Bounds from concavity in the Hubbard model with exchange on a chain with triangles and five sites per cell at n = 1

Spin-½ electrons move on an infinite one-dimensional lattice with sites A, B, C, D and E in each cell. Each cell's bonds, with the far end's cell offset in brackets, are of four types:
  α: A–B
  β: A–D, B–D
  γ: C–E
  δ: D–E, C–D(1)
Coordination numbers are 2 for A, B, C and E, and 4 for D.

  H = Σ_bonds [−t T_ij + J S_i·S_j] + Σ_sites U d_i,

with T_ij = Σ_σ (c†_iσ c_jσ + h.c.), n_i = n_i↑ + n_i↓, d_i = n_i↑ n_i↓ and S_i the spin at i. Here t = 1, J = −1 and U = 4. There is n = 1 electron per site, and e is the ground-state energy per site. What do energy bounds at other values of U prove about w = ⟨∂H/∂U⟩ per site, in any ground state at U = 4?

Bounds on e and w are rounded outwards (lower ones down, upper ones up), and a tiny safety margin can shift even round values. Gaps come from the printed numbers.

Here w = 0.4⟨d_i on A and B⟩ + 0.4⟨d_i on C and E⟩ + 0.2⟨d_i on D⟩, averaged over equivalent terms. The ground state at U = 4 is a trial state at any other U, so e(U) ≤ e(4) + (U − 4)w. A lower bound at a larger U therefore limits w from below, and one at a smaller U from above.

Lower bounds come from Anderson's argument. In a symmetry-averaged state equivalent terms have equal means, so one cell of H − μ Σ n_i has the same mean as any cluster operator h with the same total coefficient for each type of term. That mean is at least the lowest level of h over all particle numbers, or the sum of these if several clusters share h. The equivalent sites are A ~ B and C ~ E. The coefficients are optimized on the sites A0 B0 D0 E0 (I) and C0 D0 E0 D1 (II), and then on C0 D0 E0 A1 B1 C1 D1 E1, there with T_ij and S_i·S_j allowed on further pairs, in 9 s a point. Sites are named by position, so B1 is site B of cell 1. Upper bounds are from matrix-product states of bond dimension up to 56. The gap between the two is given relative to the energy that the upper bound gains over uncorrelated sites, filled at random so as to minimize just the on-site terms. These have energy 0.

At U = 4, with sites numbered from 1 as listed, the coefficients on four sites, at μ = 1.89, round to
  h on I = −T_12 − 2(T_13 + T_23)/2 − 0.64 T_34 − S_1·S_2 − 2(S_1·S_3 + S_2·S_3)/2 − 0.59 S_3·S_4 + 8(d_1 + d_2)/2 + 0.94 d_4 + 2.73 d_3 − 3.78(n_1 + n_2)/2 − 0.31 n_4 − 1.33 n_3.
  h on II = −T_13 − 1.36(T_14 + T_23)/2 − S_1·S_3 − 1.41(S_1·S_4 + S_2·S_3)/2 + 7.06(d_1 + d_3)/2 + 1.27(d_2 + d_4)/2 − 3.47(n_1 + n_3)/2 − 0.56(n_2 + n_4)/2.
With 0, 1, 2, … electrons the lowest levels are about 0.00, −3.76, −6.10, −6.694, −6.694, −6.37, −5.30, −2.28, 0.83 on I; 0.00, −2.91, −4.41, −4.91, −5.082, −4.83, −4.27, −2.70, 0.27 on II. The proved minima give e ≥ [−6.6941 − 5.0817 + 1.89 × 5]/5 ≥ −0.4652. A separate certificate, not shown, has less rounded coefficients, and its own minima over all particle numbers give −0.4651.

At U = 8, the coefficients on four sites, at μ = 4.993, round to
  h on I = −T_12 − 2(T_13 + T_23)/2 − T_34 − S_1·S_2 − 2(S_1·S_3 + S_2·S_3)/2 − S_3·S_4 + 16(d_1 + d_2)/2 + 8 d_4 + 4 d_3 − 9.986(n_1 + n_2)/2 − 4.993 n_4 − 2.497 n_3.
  h on II = −T_13 − (T_14 + T_23)/2 − S_1·S_3 − (S_1·S_4 + S_2·S_3)/2 + 8(d_1 + d_3)/2 + 4(d_2 + d_4)/2 − 4.993(n_1 + n_3)/2 − 2.496(n_2 + n_4)/2.
The levels are about 0.00, −6.57, −11.91, −16.13, −18.476, −17.75, −14.93, −10.96, −6.95 on I; 0.00, −3.60, −5.69, −6.94, −7.989, −7.61, −6.91, −5.61, −2.98 on II. The proved minima give e ≥ [−18.4761 − 7.9891 + 4.993 × 5]/5 ≥ −0.3001.

The table's other lower bounds, including all those on 8 sites, come from separate certificates that are not shown. Unless stated otherwise, what follows uses the better lower bound in each row.
U | lower bound, 4 sites | lower bound, 8 sites | upper bound | gap
0 | −1.3315 | −1.2186 | – | –
1 | −1.0634 | −0.9560 | – | –
2 | −0.8296 | −0.7256 | −0.7017 | 3.4%
3 | −0.6306 | −0.5286 | – | –
4 | −0.4651 | −0.3695 | −0.3482 | 6.1%
6 | −0.3001 | −0.3001 | – | –
8 | −0.3001 | −0.3001 | −0.2999 | 0.067%
12 | −0.3001 | −0.3001 | – | –
16 | −0.3001 | −0.3001 | – | –

The chords from U = 4 are:
  to 0: w ≤ (−0.3482 + 1.2186)/4 ≤ 0.218
  to 1: w ≤ (−0.3482 + 0.9560)/3 ≤ 0.203
  to 2: w ≤ (−0.3482 + 0.7256)/2 ≤ 0.189
  to 3: w ≤ (−0.3482 + 0.5286) ≤ 0.181
  to 6: w ≥ (−0.3001 + 0.3482)/2 ≥ 0.024
  to 8: w ≥ (−0.3001 + 0.3482)/4 ≥ 0.012
  to 12: w ≥ (−0.3001 + 0.3482)/8 ≥ 0.006
  to 16: w ≥ (−0.3001 + 0.3482)/12 ≥ 0.004
So 0.024 ≤ w ≤ 0.181, from U = 6 and 3. The trial state has 0.129 (uncertified). With four sites the range is 0.024 to 0.239.

At U = 2 the best chords go to 3 and 1: w ≥ (−0.5286 + 0.7017) ≥ 0.173 and w ≤ (−0.7017 + 0.9560) ≤ 0.255, against 0.215 in the trial state.
At U = 8 the best chords go to 16 and 6: w ≥ (−0.3001 + 0.2999)/8 ≥ −0.001 and w ≤ (−0.2999 + 0.3001)/2 ≤ 0.001, against 0.000 in the trial state.
Thus w falls by at least 0.172 from U = 2 to 8. Concavity also fills in the table: e(5) is at least the average of −0.3695 and −0.3001, so at least −0.3348, and at most −0.3482 + 1 × (0.181) ≤ −0.1672.